Band bottom of a square array of quantum dots with plane group p4mm

A particle in the infinite continuum has H = −∇²/(4π²) + V. The cell is spanned by perpendicular vectors of length 1. With centres in fractional coordinates, V = −4 in discs of radius 0.15 centred at (0, 0.3), (0, 0.7), (0.3, 0) and (0.7, 0); and V = 0 elsewhere. Bound its least energy E₀.

Bounds are rounded outwards (lower ones down, upper ones up), and each term in a sum's upper bound is rounded up. Percentage widths come from the printed numbers.

The discs fill f = 4×π×0.15² ≈ 0.282743 of the cell. So ⟨V⟩ ≈ −1.13097, its variance is σ² ≈ 3.245, and −4 ≤ E₀ ≤ −1.130. Wave vectors are listed in the reciprocal basis, so exp(2πi G·r) is periodic for integers G = (h, j), and |G|² = h² + j². The ground state is periodic, and every wave but the constant has kinetic energy t = |G|² ≥ 1. Temple's bound fails, since 1 − 4 doesn't exceed ⟨V⟩. Capping all those t at 1 lowers H to 1 + V minus the projector on the constant. So E is a lower bound if 1 + V − E is positive, with harmonic mean at least 1. At E = −3.339 that mean is 1/(0.282743/0.339 + 0.717257/4.339) ≈ 1.0006.

The Fourier coefficients are V(G) = V f F S, where F = 2J₁(x)/x at x = 2π|G| × radius, and S is the mean of exp(−2πi G·r) over the centres. Let w sum |V(G)|² over a set of equivalent G, so that by Parseval the w total σ². Among the first shells, it vanishes for (3, 2). Off the constant, H ≥ t − 4, so by the Schur complement any E below −3 with Σ w/(t − 4 − E) ≤ ⟨V⟩ − E is a lower bound. Try E = −3.31, with F and w calculated from unrounded values:

G | count | t | x | F | S | w | w/(t − 0.69) ≤
(1, 0) | 4 | 1 | 0.94 | 0.893 | 0.345 | 0.48702 | 1.5711
(1, 1) | 4 | 2 | 1.33 | 0.794 | −0.309 | 0.3078 | 0.2350
(2, 0) | 4 | 4 | 1.88 | 0.617 | 0.095 | 0.0178 | 0.0054
(2, 1) | 8 | 5 | 2.11 | 0.539 | −0.559 | 0.92755 | 0.2153
(2, 2) | 4 | 8 | 2.67 | 0.339 | −0.809 | 0.3850 | 0.0527
(3, 0) | 4 | 9 | 2.83 | 0.283 | 0.905 | 0.3360 | 0.0405
(3, 1) | 8 | 10 | 2.98 | 0.232 | 0.25 | 0.0345 | 0.0038

The remaining 0.749, or 23% of σ², has t ≥ 16 and adds at most 0.0490. The total, 2.1728, is under ⟨V⟩ − E ≥ 2.1790, so E₀ ≥ −3.31, which beats −3.339.

In real space, cut out a disc of radius 0.2 around each dot, with a free (Neumann) wall, which can only lower the energy. These don't overlap, and H ≥ 0 between them. At E = −2.521 the radial solution J₀(qr) has q ≈ 7.6412, no node, and u′/u ≈ −5.302 at r = 0.15. The outer solution, with decay rate 9.976 and no slope at the wall, has the lower value −5.305 there. Joined, they make a positive u with Hu ≥ Eu, so E₀ ≥ −2.521, which is better than −3.31.

Now keep all waves below t = Λ, and write [g] for a function's matrix in them. Schur's bound subtracts ([V²] − [V]²)/(Λ − 4 − E) from [V]. Capping the kinetic energy at Λ replaces [V] by [1/(Λ + V − E)]⁻¹ − Λ + E, since a positive g is at least [1/g]⁻¹. Either way, E is a lower bound if t plus that matrix has no eigenvalue below E.

waves | Λ | Ritz (upper) | Schur | capped | width/(⟨V⟩ − E₀) | time
1 | 1 | −1.13 | −4.10 | −3.34 | 262% | 3 ms
9 | 4 | −1.50 | −2.84 | −2.40 | 107% | 4 ms
21 | 8 | −1.76 | −2.23 | −2.09 | 39% | 3 ms
69 | 25 | −1.958 | −1.998 | −1.995 | 4.4% | 7 ms
193 | 64 | −1.9709 | −1.9794 | −1.9791 | 0.97% | 37 ms
593 | 193 | −1.9732 | −1.9748 | −1.9748 | 0.19% | 0.5 s

So −1.9748 ≤ E₀ ≤ −1.9732. From 69 waves on, the width falls about as Λ^−1.5. The Ritz state has kinetic energy 0.67, and 66% of its weight in the discs, which fill 28%.

Second-order perturbation theory has Σw/t ≈ 0.4870 + 0.1539 + 0.0045 + 0.1855 + 0.0481 + 0.0373 + 0.0035, plus at most 0.0469. Its energy, in [−2.098, −2.050], is provably too low.

At other strengths:

V scaled by | ⟨V⟩ | capped, one wave | E₀ from 193 waves
−1 | 1.131 | 0.237 | [0.5061, 0.5080]
0.25 | −0.283 | −0.532 | [−0.3421, −0.3416]
1 | −1.131 | −3.339 | [−1.9791, −1.9709]
4 | −4.524 | −15.296 | [−12.157, −12.091]